Ground-state phase diagram of the hard-core lattice gas on the chain

The infinite chain has a site at every integer x, and R is the distance between two sites. Each site has an occupation n = 0 or 1, and H = Σ V nᵢnⱼ − Σ μ nᵢ, counting each pair once, with couplings labelled by symmetry class. No two particles may form a pair of class 1, 2, 3, 4, 5 or 6.

class | R² | example | pairs per site
1 | 1 | 0 to 1 | 1
2 | 4 | 0 to 2 | 1
3 | 9 | 0 to 3 | 1
4 | 16 | −3 to 1 | 1
5 | 25 | −4 to 1 | 1
6 | 36 | −4 to 2 | 1
7 | 49 | −5 to 2 | 1
8 | 64 | −5 to 3 | 1

Bound the ground-state energy per site, E₀, for all real V₇, V₈ and μ.

With spatial averages θ = ⟨n⟩ and P = ⟨nᵢnⱼ⟩, the energy per site is E = −μθ + V₇P₇ + V₈P₈. An inequality that holds in every state of a small cluster can be averaged over all the cluster's symmetry images. That makes it a linear constraint on these moments in any configuration, periodic or not. Below, a, b, c, … are the values on a cluster's sites, in order, and brackets give the classes of their pairs.

On the straight row a at −6, b at 1, c at 2 [bc excluded; ab in class 7; ac in 8], the integer N = b+c−a has ⟨N⟩ = θ and ⟨N²⟩ = 3θ − 2P₇ − 2P₈, so N(N−1) ≥ 0 gives L₁ = θ − P₇ − P₈ ≥ 0.
On the straight row a at −3, b at −2, c at −1, d at 0, e at 1, f at 2, g at 3, k at 4, l at 5 [ab, ac, ad, ae, af, ag, bc, bd, be, bf, bg, bk, cd, ce, cf, cg, ck, cl, de, df, dg, dk, dl, ef, eg, ek, el, fg, fk, fl, gk, gl, kl excluded; ak, bl in 7; al in 8], N = a+b+c+d+e+f+g+k+l has ⟨N⟩ = 9θ and ⟨N²⟩ = 9θ + 4P₇ + 2P₈, so (N−1)(N−2) ≥ 0 gives L₂ = 1 − 9θ + 2P₇ + P₈ ≥ 0.

These, with the obvious P₇ ≥ 0 and P₈ ≥ 0, enclose a polytope with 4 vertices. As E is linear, its least value at a vertex bounds E₀ from below.

vertex | k with Lₖ = 0 | θ | P₇ | P₈ | E
I | 1 | 0 | 0 | 0 | 0
II | 1, 2 | 1/7 | 1/7 | 0 | (V₇ − μ)/7
III | 1, 2 | 1/8 | 0 | 1/8 | (V₈ − μ)/8
IV | 2 | 1/9 | 0 | 0 | −μ/9

Periodic structures realize these:
I: the empty lattice.
II: particles only where x ≡ 0 mod 7 (7-site cell).
III: particles only where x ≡ 0 mod 8 (8-site cell).
IV: particles only where x ≡ 0 mod 9 (9-site cell).

As all 4 are realized, the bound is always exact. A realized vertex is a ground state wherever no adjacent vertex (in brackets) is lower:
I: V₇ ≥ μ (II), V₈ ≥ μ (III), μ ≤ 0 (IV).
II: μ ≥ V₇ (I), 7V₈ + μ ≥ 8V₇ (III), 2μ ≥ 9V₇ (IV).
III: μ ≥ V₈ (I), 8V₇ ≥ 7V₈ + μ (II), μ ≥ 9V₈ (IV).
IV: μ ≥ 0 (I), 9V₇ ≥ 2μ (II), 9V₈ ≥ μ (III).

The last table starts from the box in which each moment has its own range, and admits the Lₖ by cluster size. It counts the region's vertices and those that a structure realizes. The searches whose results were kept took 0.02 s, with candidate clusters and inequalities already listed.

inequalities | vertices | realized | relative volume
none | 8 | 1 | 3020
up to 3 sites | 4 | 1 | 504
up to 9 sites | 4 | 4 | 1.00